20 + 12 unequal charges on the sphere S² with the Riesz repulsion 1/r²

32 classical particles lie on the unit sphere in ℝ³: 20 of kind A with charge q = 1 and 12 of kind B with charge q = 2. A pair at chord distance r has the energy qq′ times 1/r². Enclose the lowest total energy E₀.

Bounds are rounded outwards (lower ones down, upper ones up). Unless stated otherwise, gaps come from the printed bounds.

With t = x·y = 1 − r²/2, two unit charges have f(t) = 1/(2 − 2t). The zonal polynomials of S² are P₁ = t, P₂ = (3t² − 1)/2, P₃ = (5t³ − 3t)/2, P₄ = (35t⁴ − 30t² + 3)/8, … By the addition theorem, Σ_ij z_i z_j P_k(t_ij) ≥ 0 for any weights z.

First take z = q. Then any h = Σ c_k P_k ≤ f with c₁, c₂, … ≥ 0 gives E₀ ≥ [1936c₀ − 68h(1)]/2, as Σq = 44 and Σq² = 68. That is the Delsarte–Yudin problem for M = 484/17 ≈ 28.471 equal particles. If their low multipoles vanished, a particle's partners would have Σ t^j = M⟨t^j⟩ − 1, with the uniform average ⟨t^j⟩, that is −1, 8.4902, −1, 4.6941, −1, 3.0672, … The best h of degree m touches f at the nodes t of their Gauss or Radau rule, with weights w, and proves 34 Σ w f. The table skips some m, and uses the unrounded t and w.
m | t (w) | f(t) | lower bound
1 | −0.036 (27.47) | 0.4824 | 450
2 | −1 (6.84), 0.283 (20.63) | 0.2500, 0.6973 | 547
3 | −0.596 (13.62), 0.514 (13.85) | 0.3134, 1.029 | 629
4 | −1 (3.01), −0.324 (13.91), 0.617 (10.56) | 0.2500, 0.3776, 1.306 | 672.9
5 | −0.788 (7.45), −0.057 (11.99), 0.690 (8.03) | 0.2797, 0.4732, 1.615 | 704.8
8 | −1 (0.88), −0.779 (5.13), −0.314 (7.79), 0.259 (8.05), 0.754 (5.62) | 0.2500, 0.2811, 0.3806, 0.6744, 2.030 | 729.7

A single h touches f at the same t for all pairs, whatever their charges. Instead give pairs of the kinds a and b their own h_ab = c_ab + Σ G_k[a, b] P_k ≤ f. If the matrices G_k are positive semidefinite, each multipole term T_k = ½ Σ_ij q_i q_j G_k[a_i, a_j] P_k(t_ij) is nonnegative, and E is a constant plus Σ_pairs qq′(f − h_ab) + Σ T_k. A certificate of degree 4, checked in interval arithmetic, is
h_AA = 0.8301 + 1.207 P₁ + 0.989 P₂ + 0.663 P₃ + 0.299 P₄
h_AB = 0.8224 + 1.138 P₁ + 0.895 P₂ + 0.556 P₃ + 0.226 P₄
h_BB = 0.8097 + 1.073 P₁ + 0.81 P₂ + 0.468 P₃ + 0.171 P₄
The G_k pass an exact positivity test, with determinants 6.7×10⁻⁵, 6.5×10⁻⁵, 0.0011, 5.3×10⁻⁵. The constant is qq′c_ab for each pair, less ½q² Σ_k G_k[a, a] for each particle:
E₀ ≥ 190 × 0.8301 + 480 × 0.8224 + 264 × 0.8097 − 10 × 3.158 − 24 × 2.522 = 674.1238.

Semidefinite programs give the best certificates. The middle columns are the dual optimum's nearest shell with at least 0.05 partners, as t (partners), and are uncertified.
degree | A around A | A around B | B around B | lower bound | seconds
1 | −0.011 (19) | −0.034 (20) | −0.058 (11) | 450 | 0.07
2 | 0.317 (14.83) | 0.286 (14.52) | 0.252 (8.54) | 547 | 0.1
4 | 0.663 (8.37) | 0.62 (6.61) | 0.574 (4.93) | 674.6 | 0.2
7 | 0.812 (3.8) | 0.753 (4.08) | 0.681 (2.82) | 734.84 | 0.3
10 | 0.826 (2.26) | 0.767 (5.07) | 0.688 (1.51) | 739.45 | 0.3
16 | 0.824 (2.01) | 0.77 (5.3) | 0.701 (1.07) | 739.98 | 0.6
24 | 0.824 (2.01) | 0.77 (5.3) | 0.7 (1.07) | 739.98 | 1.2

The best of 800 numerical descents (point group C1) has its nearest pairs in these ranges (up to four in a row).
pairs | t (partners) | energy of all such pairs
A around A | 0.86 to 0.77 (3.1), 0.6 to 0.3 (4.5), 0.24 to 0.15 (1.5), 0.07 to −0.36 (5) | 178.651
A around B | 0.79 to 0.71 (3.67), 0.44 to 0.22 (3.5), 0.14 to −1 (12.83) | 367.519
B around B | 0.73 to 0.68 (2.5), 0.29 to 0.19 (3), 0.04 to −0.05 (0.83), −0.2 (0.17) | 195.361
So 739.98 ≤ E₀ ≤ 741.54. Relative to the upper bound, the gap is 1.6% with a single h of degree 8, and with matrices 39% at degree 1, 26% at 2, 9.0% at 4, 0.90% at 7, 0.28% at 10, 0.21% at 16 and 0.21% at 24.

From unrounded values, the last gap comes from f − h on AA pairs (25%), T₁ (15%), f − h on AB pairs (12%), T₂ (6%) and other terms, each no larger (42% in all). In the degree-24 certificate, the top eigenvectors of G₁, G₂, …, times the charges, weight a B 1.78, 1.68, 1.55, 1.4, 1.22, 1.01, 0.74, 0.39 times as much as an A, against the charge ratio 2.